A moment bootstrap for the ionic Hubbard model on the edge-centred cubic lattice at n = 7/8

Spin-½ electrons move on an infinite three-dimensional lattice with sites A, B, C and D in each cell. Each cell's bonds, with the far end's cell offset in brackets, are A–B, A–C, A–D, B–A(1,0,0), C–A(0,1,0), D–A(0,0,1). Coordination numbers are 6 for A, and 2 for B, C and D.

  H = −Σ_bonds t T_ij + Σ_sites [U d_i + ε n_i],

with T_ij = Σ_σ (c†_iσ c_jσ + h.c.), n_i = n_i↑ + n_i↓ and d_i = n_i↑ n_i↓. Here t = 1 and U = 2; ε = −1 on A; ε = 1 on B, C and D. There are n = 7/8 electrons per site, or 7/2 per cell, and e is the ground-state energy per site. Which families of operators raise the lower bound on e most?

Bounds on e are rounded outwards (lower ones down, upper ones up). Gaps and percentages come from the rounded bounds.

For any operators O_a, the matrix ⟨O_a† O_b⟩ is positive semidefinite. The expectation values (moments) of a ground state averaged over the symmetries of H obey this. So the least energy of all symmetric moments that do, and that have the given density, is a lower bound, which a sum of squares certifies. Sites are named by position, so B100 is site B of cell (1,0,0). The equations of motion
  [c↑(A111), H] = −[c↑(B011) + c↑(C101) + c↑(D110) + c↑(A111) + c↑(B111) + c↑(C111) + c↑(D111)] + 2 n↓(A111) c↑(A111),
  [c↑(B000), H] = −[c↑(A000) + c↑(A100)] + c↑(B000) + 2 n↓(B000) c↑(B000)
suggest which O to try.

Positive density matrices on single bonds, kept throughout, give e ≥ −2.28294. At that optimum the amplitudes g = ⟨c†_i↑ c_j↑⟩ around site A have Σg² = 6 × 0.4786² ≈ 1.374, above Pauli's limit ⟨n↑⟩(1 − ⟨n↑⟩) = 0.625 × 0.375 ≈ 0.234. Operators are taken from windows: those of radius 0 to 3, counted in bonds, around the site A000 hold 1, 7, 13 and 43 sites. Taking as O every c_i and c†_i in the largest window gives −0.81793. That optimum has Σg² = 6 × 0.1989² ≈ 0.237. The site is empty, spin up, spin down or doubly occupied with probabilities 0.0006, 0.45665, 0.45665 and 0.0861, for which Cauchy–Schwarz allows 0.45665(√0.0006 + √0.0861)² ≈ 0.046, so no state has these moments. Adding b_iσ = (2n_i,−σ − 1)c_iσ gives −0.69468. With windows of radius 0, 1, 2 and 3 this bound is −2.28294, −0.72410, −0.71873 and −0.69468.

Upper bounds come from trial states. Uncorrelated sites, filled at random so as to minimize just the on-site terms, have energy 0.375. A Hartree–Fock state in a doubled cell (local spins up to 0.34, a net spin of 0.06 per site, densities that differ by up to 0.22 on equivalent sites) gives e ≤ −0.60716. Separate rods holding 5/6 of the bonds, in matrix-product states of bond dimension 50, give e ≤ −0.46500. A gap is the distance from a lower bound to −0.60716, relative to the energy 0.375 + 0.60716 = 0.98216 gained over the uncorrelated sites.

Each round now tries every remaining family and keeps the best. One-site operators fill the window of radius 3, and the others that of radius 2, which has 12 bonds. Here a pair i, j is a bond; a triple i, j, k is any three connected sites; l is two bonds from i; ñ_i = n_i − 1; S is the spin. Adjoints and all spin components are included. The 4-site ρ is the density matrix of the sites A000 B000 C000 D000. A ground state also has ⟨[H, O]⟩ = 0, which is tried for number-conserving O of low degree whose equation needs no new moments. Trials above a size limit were skipped. Each entry is the rise of the rounded lower bound, in percent of the distance 0.08752 from −0.69468 to the upper bound, and 0 stands for anything under 0.05.
family | new moments at first | round 1 | round 2 | round 3 | round 4
{n_i, n_i², S_i, c†_i c_j} | 198 | 2.5 | 0 | 0.1 | 0
{c_i c_i, c_i c_j} | 60 | 0 | 0 | 0.7 | 0.1
ñ_i c_j | 106 | 6.6 | 5.6 | kept | kept
S_i c_j | 120 | 45.2 | kept | kept | kept
c†_i c_j c_j | 106 | 3.0 | 0.4 | 0.9 | not tried
S_i S_j | 18 | 1.7 | 0 | 0 | 0
{c†_i b_j, b†_i b_j} | 153 | 0 | 0 | 0 | 0
S_i b_j | 120 | 8.9 | 1.0 | 0.4 | not tried
c†_i c_j c_k | 573 | 9.9 | 3.4 | 3.0 | kept
c_i c_j c_k | 96 | 0 | 0 | 0.4 | 0.1
c_i c_l | 30 | 0 | 0 | 0.5 | 0
4-site ρ | 195 | 6.7 | 0.2 | 0.6 | 0
⟨[H, O]⟩ = 0 | 0 | 3.5 | 0.5 | 0.1 | 1.2
Once c†_i c_j c_k is in, the gain from ⟨[H, O]⟩ = 0 grows from 0.1% to 1.2%. Once ñ_i c_j is in, the gain from {c_i c_i, c_i c_j} grows from 0% to 0.7%. Most of what S_i b_j offered in round 1 is also supplied by S_i c_j.

In the ladder each row adds to those above it. The last columns are some uncertified means at one optimum. Sums and limits use their unrounded values.
added | moments | largest matrix | seconds for this solve alone | lower bound | gap | d_i on A | n_i on A | d_i on B, C and D | T_ij | S_i·S_j | Σg² | its Cauchy–Schwarz limit
bonds only | 14 | 4 | <0.1 | −2.28294 | 171% | 0.357 | 1.250 | 0.107 | 1.914 | −0.402 | 1.374 | 0.229
c_i | 40 | 43 | <0.1 | −0.81793 | 21% | 0.086 | 1.085 | 0.0002 | 0.796 | −0.603 | 0.237 | 0.046
b_i | 101 | 86 | 0.3 | −0.69468 | 8.9% | 0.338 | 1.210 | 0.019 | 0.775 | −0.297 | 0.225 | 0.236
S_i c_j | 221 | 110 | 0.7 | −0.65510 | 4.9% | 0.347 | 1.232 | 0.035 | 0.761 | −0.084 | 0.217 | 0.232
ñ_i c_j | 351 | 134 | 1 | −0.65022 | 4.4% | 0.351 | 1.236 | 0.036 | 0.757 | −0.082 | 0.215 | 0.232
c†_i c_j c_k | 1064 | 260 | 27 | −0.64763 | 4.1% | 0.353 | 1.238 | 0.036 | 0.757 | −0.076 | 0.215 | 0.232
⟨[H, O]⟩ = 0 | 1064 | 260 | 17 | −0.64662 | 4.0% | 0.362 | 1.248 | 0.037 | 0.756 | −0.071 | 0.214 | 0.231
all the others at once | 2331 | 308 | 41 | −0.64321 | 3.7% | 0.363 | 1.248 | 0.039 | 0.756 | −0.070 | 0.214 | 0.231
A spin with six neighbours has Σ_j S_i·S_j ≥ −2. In the row 'b_i', site A holds a spin with probability 0.534, which allows −1.068, yet the sum is −1.782. The later rows respect this to 0.01 at that site.

From the bound −0.64662 after round 4, leaving out c_i costs 0.05345; b_i costs 0.04075; S_i c_j costs 0.03010; ñ_i c_j costs 0.00433; c†_i c_j c_k costs 0.00349; ⟨[H, O]⟩ = 0 costs 0.00101.

The gap 0.03605 of the best bound splits among the terms of H by the difference of their uncertified means:
term | coefficient per site | mean in the bound | in the best trial state | part of the gap
d_i on A | 0.5 | 0.3634 | 0.4123 | 0.0245
n_i on A | −0.25 | 1.2483 | 1.2874 | −0.0098
d_i on B, C and D | 1.5 | 0.0390 | 0.0584 | 0.0291
n_i on B, C and D | 0.75 | 0.7506 | 0.7376 | −0.0098
T_ij | −1.5 | 0.7562 | 0.7548 | 0.0021

Result: −0.64321 ≤ e ≤ −0.60716, a gap of 3.7%.